A one-dimensional complex A₂B with contact forces

The real line holds two bosons A of mass 2 and charge −1 and one particle B of mass 1 and charge 6. H = Σpᵢ²/2mᵢ + Σgᵢⱼδ(xᵢ − xⱼ) over three pairs (ħ = 1), with the charges' products g(AA) = 1 and g(AB) = −6. Is A₂B stable, and where is the bottom E of its spectrum?

Decimal bounds, including those on the margin of stability, are rounded outwards (lower ones down, upper ones up). Percentages come from the printed bounds.

A pair of reduced mass μ has the cusp exp(−κ|x|), with κ = −μg: κ(AA) = −1 × 1 = −1 and κ(AB) = 6 × 2/3 = 4. So AB is bound at −½ × 4 × 6 = −12.

Hall–Post: the internal kinetic energy is the sum of the pairs' relative ones with weights (mᵢ + mⱼ)/5, and each weight divides that pair's energy. Dropping the AA repulsion leaves E ≥ −2 × 12/(3/5) = −40.

Barta: E is at least the least Hψ/ψ of any positive ψ. The product ψ of the three cusps cancels every δ, and decays in each gap at the rate a = Σκ of the pairs spanning it. With vᵢ = −∂ᵢ ln ψ/mᵢ, the two orderings up to reflection have
ordering | a | v | Hψ/ψ = −Σ½mv² | probability
AAB | 3, 8 | −3/2, −5/2, 8 | −9/4 − 25/4 − 32 = −81/2 | 3/7
ABA | 3, 3 | −3/2, 0, 3/2 | −9/4 − 9/4 = −9/2 | 4/7
The least value, in AAB, proves E ≥ −81/2 = −40.5000. The probabilities go as 1/Πa, halved for ABA with no separate mirror image, and averaging gives E ≤ −279/14 ≤ −19.9285.

The v need not be a gradient. Squaring ∂ᵢ + mᵢvᵢ proves E ≥ −max Σ½mv² whenever the separation speeds of two neighbours, before and after their exchange, add up to at least −2g: −2 for AA and 12 for AB. The optimum rounds to this, with v reversed and negated in mirror images.
ordering | v | Σ½mv²
AAB | −1.08, −2.08, 6.34 | 25.5906
ABA | −3.58, 0, 3.58 | 25.6328
In AAB, for instance, AA has 2 × (−1) = −2 and AB has 8.42 + 3.58 = 12 with ABA. Hence E ≥ −25.6328.

For an upper bound, let the rate in a gap depend freely on the two groups that it separates: a = 4.6 for A–AB and 7.1 for B–A₂.
ordering | probability | v | Σ½mv² | contacts Σga
AAB | 0.5644 | −2.3, −1.25, 7.1 | 32.06 | 4.6 − 42.6 = −38
ABA | 0.4356 | −2.3, 0, 2.3 | 10.58 | −27.6 − 27.6 = −55.2
The unrounded entries give E ≤ −22.7897, and sums of 3, 8 and 24 such functions, with identical particles told apart and then symmetrized, give −23.3748, −23.5344 and −23.5590 (0.73 s).

Against E ≤ −23.5590, relative gaps are 70% for Hall–Post, 72% for Barta and 8.7% for the unrounded v, whose bound is −25.6036 (6 ms). Dropping the AA repulsion lowers that to −27.502. Uncertified, the optimum's multipliers (and the trial state) give probability 0.693 (0.602) to AAB and 0.307 (0.398) to ABA, while ⟨δ⟩ is 1.50 (2.34) for AA and 4.39 (4.12) for AB.

Thresholds are −12 for A + AB and 0 for B + A₂. So A₂B is stable, by at least 11.5590 and at most 13.6036, against A + AB.